Temple and Schur bounds for Ni₄ as a butterfly

All 4 sites are Ni²⁺ (s = 1). H = Σ J Sᵢ·Sⱼ over 5 bonds (model values, cm⁻¹):
J = 10 on 1–3
J = 8 on 1–4, 2–3, 2–4
J = −8 on 1–2
Bound E(S), the lowest energy of total spin S, and find the ground state's spin.

Bounds are rounded outwards (lower ones down, upper ones up), and the squared elements w and the terms of Schur's sum are rounded up. Errors and differences come from the printed numbers.

With S(…) summing spins, H is H₀ = −8 S₁·S₂ + 8 S(1,2)·S(3,4) plus V = 2 S₁·S₃. If S(1,2) and S(3,4) have spins a and b, H₀ has Kambe's levels ε = −8 a(a+1) − 4 b(b+1) + 4 S(S+1) + 16. Also 2 S₁·S₃ ≥ −2×1×(1 + 1) = −4.

By Weyl, a sector's nth level is at least its nth ε − 4; ρ is this bound for n = 2. Its first Kambe state has ⟨H⟩ = η ≥ E, where each bond of V adds J × projection factors × the dot product of the groups it joins. V's squared elements w to other states follow from 6j symbols, and only nonzero ones are listed. Temple gives E ≥ η − Σw/(ρ − η) if η < ρ. The Schur complement gives E ≥ L if L < ρ and Σ w/(ε − 4 − L) ≤ η − L.

S = 0, 3 multiplets: (a, b) = (2, 2) at ε = −56, (1, 1) at −8, (0, 0) at 16.
  η = −56 + 2×(1/2)×(1/2)×(−6) = −59, and ρ = −12.
  To (1, 1) at −8: w = 2²×5/12 < 1.66667
  Temple: E ≥ −59 − 1.66667/47 ≥ −59.0355.
  Schur: L = −59.0355 works, as 1.66667/47.0355 ≤ 0.0354343 ≤ 0.0355.

S = 1, 6 multiplets: (a, b) = (2, 2) at ε = −48, (2, 1) at −32, (1, 2) at −16, (1, 1) at 0, …
  η = −48 + 2×(1/2)×(1/2)×(−5) = −50.5, and ρ = −36.
  To (2, 1) at −32: w = 2²×3/16 = 0.75
  To (1, 2) at −16: w = 2²×3/16 = 0.75
  To (1, 1) at 0: w = 2²×5/16 = 1.25
  Temple: E ≥ −50.5 − 2.75/14.5 ≥ −50.6897.
  Schur: L = −50.6027 works, as 0.75/14.6027 + 0.75/30.6027 + 1.25/46.6027 ≤ 0.051361 + 0.024508 + 0.026823 = 0.102692 ≤ 0.1027.

Diagonalization certifies −59.033359 ≤ E(0) ≤ −59.033358. Errors from that upper end, relative to η − E ≈ −59 + 59.033358 = 0.033358, with Schur and Ritz keeping the lowest Kambe states exactly:
  Weyl: ≥ −60 (2898%)
  Temple: ≥ −59.0355 (6.4%)
  1 state: ≥ −59.0355 (6.4%), ≤ −59 (100%)
  2 states: ≥ −59.033362 (0.012%), ≤ −59.033311 (0.14%)
With the true second level, about −9.1784, in place of ρ, Temple's formula would give −59 − 1.66667/49.8216 ≈ −59.033453, an error of 0.28%.

For other spins Weyl gives E(2) ≥ −36 from (2, 2), E(3) ≥ −12 from (2, 2), E(4) ≥ 20 from (2, 2). So S = 0 is lowest, by between −50.6027 + 59.033358 = 8.430658 and −50.5 + 59.033359 = 8.533359 cm⁻¹.